First hole band in a continuum model of twisted bilayer MoSe₂ at 2.5°

Take a moiré period of 7.5 nm and a mass of 0.6 mₑ, rounded so that a wave p = (h, j), in reciprocal vectors 60° apart, costs 59|p|² = 59(h² + hj + j²) meV. Summing over g = (1, 0), (−1, 1), (0, −1), and with illustrative couplings, one valley's holes see −10 Σ cos(g·r + 75°) in layer 1 and −10 Σ cos(g·r − 75°) in layer 2. Tunnelling out of layer 2 multiplies by −6 Σ exp(iq·r), over q = (−1/3, −1/3), (2/3, −1/3), (−1/3, 2/3). Bloch vector k has p = k + G + K in layer 1 and k + G − K in layer 2, with K = (1/3, 1/3). G is any reciprocal vector. With bands E₁(k) ≤ E₂(k) ≤ …, bound the first one's width W and the gap Δ = min E₂ − max E₁, and test whether the band is topological.

Bounds not marked as approximate are rounded outwards (lower ones down, upper ones up), scaled squared distances up and margins down. Percentages and bounds on W and Δ come from the printed numbers.

The potential is at least −21.3 and the tunnelling at most 18 in norm, so H ≥ 59|p|² − 39.3. Using that on the waves beyond a cutoff, in the Schur complement, gives a lower matrix to set against Ritz's. At Γ and ±K, combine each wave with its turns by 120°, which takes (1, 0) to (−1, 1), and by 240°, weighted by 1, ωᵐ and ω²ᵐ, with ω = exp(2πi/3). H conserves this rotation index m, and the waves with |p|² ≤ 1/3 give these small matrices:

k | m | layer: diagonal entry | size of coupling | lowest level ≤ | with more waves
Γ | 0 | 1: 59/3 − 10 cos 75° ≈ 17.08; 2: 59/3 − 10 cos 75° ≈ 17.08 | 12 | 5.1 | [3.7, 3.8]
Γ | 1 | 1: 59/3 − 10 cos 195° ≈ 29.33; 2: 59/3 − 10 cos 195° ≈ 29.33 | 6 | 23.4 | [18.9, 19.0]
Γ | 2 | 1: 59/3 − 10 cos 315° ≈ 12.60; 2: 59/3 − 10 cos 315° ≈ 12.60 | 6 | 6.6 | [6.2, 6.3]
K | 0 | 1: 59/3 − 10 cos 75° ≈ 17.08; 2: 0 | 6√3 | −4.9 | [−7.1, −7.0]
K | 1 | 1: 59/3 − 10 cos 315° ≈ 12.60 | – | 12.6 | [10.2, 10.3]
K | 2 | 1: 59/3 − 10 cos 195° ≈ 29.33 | – | 29.4 | [24.3, 24.4]

Inversion with the layers swapped gives −K the levels of K, with the same m. In the whole zone |k| ≤ 1/√3, and one lower matrix serves for all levels below 12 if the omitted waves lie higher:

waves | omitted waves at least | upper − lower for E₁ and E₂ at the corners
24 | 59(√(13/3) − 1/√3)² − 39.3 ≈ 94 | up to about 0.22
42 | 59(√(19/3) − 1/√3)² − 39.3 ≈ 183 | up to about 0.0023

The symmetry k → −k, the rotations and a mirror with complex conjugation leave 1/12 of the zone, a triangle with corners Γ = (0, 0), M = (1/2, 0) and K = (1/3, 1/3). Cut it into cells, and let μ ≤ E₁ be the lower matrix's least eigenvalue. For any point c, μ − 59|k − c|² is concave in k, so its least value at the corners bounds the whole cell. With rounded entries, four triangles give E₁ ≥ −7.4:

corners | μ there | c | 59 × squared distance to c | least difference
Γ, M, (1/6, 1/6) | 3.7, −5.7, −3.8 | (0.4, 0.02) | 10.0, 0.5, 2.5 | −6.3
(1/6, 1/6), (1/3, 1/12), K | −3.8, −5.2, −7.1 | (0.33, 0.27) | 3.2, 2.1, 0.3 | −7.4
(1/3, 1/12), (5/12, 1/6), K | −5.2, −6.5, −7.1 | (0.33, 0.27) | 2.1, 0.6, 0.3 | −7.4
(1/3, 1/12), M, (5/12, 1/6) | −5.2, −5.7, −6.5 | (0.43, 0.14) | 1.1, 0.9, 0.1 | −6.6

From above, freeze each cell's lowest state at its centre. Its energy is convex in k, so the corners prove E₁ ≤ 5.4:

corners | frozen state's energy there
Γ, (1/4, 0), (1/12, 1/12) | 5.4, −2.0, 0.5
(1/12, 1/12), (1/4, 0), (1/6, 1/6) | 0.4, −2.0, −3.3
(1/6, 1/6), M, K | −3.2, −4.0, −6.2
(1/4, 0), M, (1/6, 1/6) | −2.3, −5.0, −2.7

E₂ is bounded from below like E₁, after adding to the lower matrix a large multiple of the projector on the centre's lowest state, which has rank one. Conversely, E₁ ≤ −7.0705 at K, E₁ ≥ 3.7697 at Γ and E₂ ≤ 5.4358 at M, so Δ ≤ 1.6661 and W ≥ 10.8402. The slack is the distance to that, as a share of it. Now bisect the worst cell repeatedly, each half keeping its parent's bound if that is better. Here the corner values and distances aren't rounded.

triangles, at most | min E₁ ≥ | max E₁ ≤ | min E₂ ≥ | W ≤ | slack | time
4 | −7.3 | 5.4 | 4.3 | 12.7 | 17% | 0.1 s
16 | −7.0734 | 3.7721 | 5.4116 | 10.8455 | 0.049% | 0.5 s
64 | −7.0734 | 3.7721 | 5.4343 | 10.8455 | 0.049% | 1.1 s

So 10.8402 ≤ W ≤ 10.8455 and 1.6622 ≤ Δ ≤ 1.6661 meV. The band is isolated, with Δ/W ≥ 0.15, and has m = 0, 0 and 0 at Γ, K and −K. Up to sign, their sum is the Chern number modulo 3, so that is a multiple of 3, perhaps zero.

As the bias (half of which is added to layer 1, and half taken from the last layer) varies from its 0 meV, these are the lowest state's m and the least margin by which it lies below the next:

bias | Γ | K | −K
0 | 0, by 2.4 | 0, by 17 | 0, by 17
5 | 0, by 2.0 | 0, by 21 | 0, by 13
15 | 0, by 0.40 | 0, by 29 | 0, by 6.8
40 | 2, by 2.2 | 0, by 47 | 1, by 0.75
80 | 2, by 3.5 | 0, by 50 | 1, by 3.2

So bands 1 and 2 touch at Γ and −K between 15 and 40.